Valence bonds for a Heisenberg magnet on the complete bipartite graph of 2 + 4 sites

Site i has spin sᵢ and spin vector Sᵢ (ħ = 1). Enclose the lowest level E₀ of total spin 0, for
  (a) H = 2S₁·S₃ + 2S₁·S₄ + S₁·S₅ + 2S₁·S₆ + S₂·S₃ + S₂·S₄ + 2S₂·S₅ + S₂·S₆, with all spins 1/2
  (b) H = 3S₁·S₃ + 2S₁·S₄ + 2S₁·S₅ + 3S₁·S₆ + 2S₂·S₃ + 3S₂·S₄ + 3S₂·S₅ + 2S₂·S₆, with all spins 1/2
  (c) H = 3S₁·S₃ + 3S₁·S₄ + S₁·S₅ + S₁·S₆ + 3S₂·S₃ + 3S₂·S₄ + S₂·S₅ + S₂·S₆, with all spins 1/2

(a) Let (i j) be the singlet ↑ᵢ↓ⱼ − ↓ᵢ↑ⱼ. A basis is a = (1 2)(3 4)(5 6), b = (1 6)(2 3)(4 5), c = (1 2)(3 6)(4 5), d = (1 4)(2 3)(5 6), e = (1 6)(2 5)(3 4). The operator Tᵢⱼ = ½ − 2Sᵢ·Sⱼ is 1 minus the swap, and crossed bonds reduce by (1 3)(2 4) = (1 2)(3 4) + (1 4)(2 3). It turns a, b, c, d, e into
  T₁₃: a + d, b + c, b + c, a + d, −a − b − c − d
  T₁₄: −d, −d, a + b + c + d + e, 2d, a + b + c + d + e
  T₁₅: a + e, b + d, −a − b − d − e, b + d, a + e
  T₁₆: −e, 2b, −b, −b, 2e
  T₂₃: −d, 2b, −b, 2d, −b
  T₂₄: a + d, b + e, −a − b − d − e, a + d, b + e
  T₂₅: −e, −e, a + b + c + d + e, a + b + c + d + e, 2e
  T₂₆: a + e, b + c, b + c, −a − b − c − e, a + e
Here H = 3 + K/2 with K = −2T₁₃ − 2T₁₄ − T₁₅ − 2T₁₆ − T₂₃ − T₂₄ − 2T₂₅ − T₂₆, and
  Ka = −5a + 2e
  Kb = −11b − 3c + d + e
  Kc = −2a − 2b − 7c − 2d − 2e
  Kd = −4a − c − 12d − e
  Ke = −2a − 13e

The characteristic polynomial is x⁵ + 48x⁴ + 894x³ + 8028x² + 34569x + 57132 = (x + 12)(x² + 18x + 69)². The lowest root is −9 − 2√3 ≈ −12.4641. Hence E₀ = −3/2 − √3 ≈ −3.2321. The best single pairing, (1 6)(2 5)(3 4), has −3, so resonance supplies about 7.2% of E₀.

(b) Here H = 5 + K/2 with K = −3T₁₃ − 2T₁₄ − 2T₁₅ − 3T₁₆ − 2T₂₃ − 3T₂₄ − 3T₂₅ − 2T₂₆, and
  Ka = −10a − 2d + 2e
  Kb = −20b − 5c
  Kc = −10c
  Kd = −7a − c − 19d − e
  Ke = −3a + c + d − 21e

The characteristic polynomial is x⁵ + 80x⁴ + 2492x³ + 37600x² + 273600x + 768000 = (x + 10)(x + 20)²(x² + 30x + 192). The lowest root is −15 − √33 ≈ −20.7446. Hence E₀ = −5/2 − √33/2 ≈ −5.3723. The best single pairing, (1 6)(2 5)(3 4), has −9/2, so resonance supplies about 16% of E₀.

(c) Here H = 4 + K/2 with K = −3T₁₃ − 3T₁₄ − T₁₅ − T₁₆ − 3T₂₃ − 3T₂₄ − T₂₅ − T₂₆, and
  Ka = −8a
  Kb = −16b − 4c + 2d − 2e
  Kc = −8c
  Kd = −6a − 20d
  Ke = −2a − 12e

The characteristic polynomial is x⁵ + 64x⁴ + 1584x³ + 18944x² + 109568x + 245760 = (x + 8)²(x + 12)(x + 16)(x + 20). The lowest root is −20. Hence E₀ = −6. The best single pairing, (1 4)(2 3)(5 6), has −9/2, so resonance supplies about 25% of E₀. An eigenvector is a + 2d.